Thermal correlation of the spin-½ Heisenberg antiferromagnet on the square–octagon lattice at T = 6

The infinite square–octagon lattice has sites A, B, C and D in each cell (x,y). The bonds are A–B, A–C, A–D(0,−1), B–C(−1,0), B–D, C–D and their translates, where a bare letter means cell 0. Each site has Pauli matrices σ = (X, Y, Z), and H is the sum of σᵢ·σⱼ over bonds. Bound ⟨Z₁Z₂⟩, where spin 1 is on A and spin 2 is on B, in any equilibrium state at temperature T = 6 that has all of H's symmetries.

Bounds are rounded outwards (lower ones down, upper ones up), unless marked "about". Gaps come from the printed numbers.

In equilibrium no local operator a can lower the free energy, which gives the energy–entropy balance ⟨a†[H,a]⟩/T ≥ ⟨a†a⟩ ln(⟨a†a⟩/⟨aa†⟩). The right side is convex, and so at least its tangent (1 + t)⟨a†a⟩ − c⟨aa†⟩ whenever c ≥ eᵗ.

Number the nearby sites 3 = C, 4 = D(0,−1), 5 = C(−1,0), 6 = D. Then [H, Z₁] = −2iY₁X₂ + 2iX₁Y₂ − 2iY₁X₃ + 2iX₁Y₃ − 2iY₁X₄ + 2iX₁Y₄, and so on. Symmetry, with complex conjugation, reduces the averages needed below to m₁ = ⟨Z₁Z₂⟩, m₂ = ⟨Z₁Z₄⟩, m₃ = ⟨Z₂Z₄⟩ and m₄ = ⟨Z₂Z₃⟩. Each inequality is scaled to whole numbers.

For a lower bound:
a = X₂ − X₁ − iY₁Z₂ + iZ₁Y₂ has ⟨a†a⟩ = 4 − 12m₁, ⟨aa†⟩ = 4 + 4m₁ and ⟨a†[H,a]⟩ = 16 − 72m₁ − 24m₂ + 24m₃ + 24m₄, and with t = 3/2, c = 9/2 gives 8 + 27m₁ − 3m₂ + 3m₃ + 3m₄ ≥ 0.
The positive operator (1 − X₂X₃)(1 − Y₂Y₃) gives 1 − 3m₄ ≥ 0.
The positive operator (1 − X₂X₄)(1 − Y₂Y₄) gives 1 − 3m₃ ≥ 0.
Added with weights 1, 1, 1, these make 10 + 27m₁ − 3m₂ ≥ 0. As no m exceeds 1 in size, m₁ ≥ −13/27, about −0.481.

For an upper bound:
a = X₁X₂ + Y₁Y₂ + Z₁Z₂ has ⟨a†a⟩ = 3 − 6m₁, ⟨aa†⟩ = 3 − 6m₁ and ⟨a†[H,a]⟩ = −24m₁ − 24m₂ + 24m₃ + 24m₄, and with t = 0, c = 1 gives −m₁ − m₂ + m₃ + m₄ ≥ 0.
a = X₂ − X₁ + iY₁Z₂ − iZ₁Y₂ has ⟨a†a⟩ = 4 + 4m₁, ⟨aa†⟩ = 4 − 12m₁ and ⟨a†[H,a]⟩ = −16 − 40m₁ − 24m₂ − 8m₃ − 8m₄, and with t = 1/2, c = 5/3 gives −3 − 49m₁ − 6m₂ − 2m₃ − 2m₄ ≥ 0.
Added with weights 2, 1, these make −3 − 51m₁ − 8m₂ ≥ 0. As no m exceeds 1 in size, m₁ ≤ 5/51, about 0.098.

Imposing this for every a on k connected sites, at 12 equally spaced t up to ±1.1, with stationarity and positive density matrices on k + 1 sites, is a semidefinite program. Gaps are relative to the size of a 14-site cluster's uncertified −0.18.
k | shapes of k sites | unknown averages | m₁ ≥ | m₁ ≤ | gap | time
1 | 1 | 2 | −1.000 | 0.334 | 741% | 0.08 s
2 | 2 | 4 | −0.414 | −0.057 | 198% | 0.2 s
3 | 2 | 30 | −0.321 | −0.095 | 126% | 1 s

At k = 3, the range is [−0.667, 0.334] without the balance inequalities, [−0.667, −0.075] with only the negative t, [−0.321, −0.079] with only the positive t, and [−0.346, −0.093] with four t up to ±0.9. Leaving out stationarity changes neither end by as much as 0.001. At other temperatures, with the t spaced to suit, it is [−0.050, −0.038] at T = 24, [−0.121, −0.066] at T = 12, [−0.589, −0.086] at T = 3 and [−0.654, −0.029] at T = 3/2.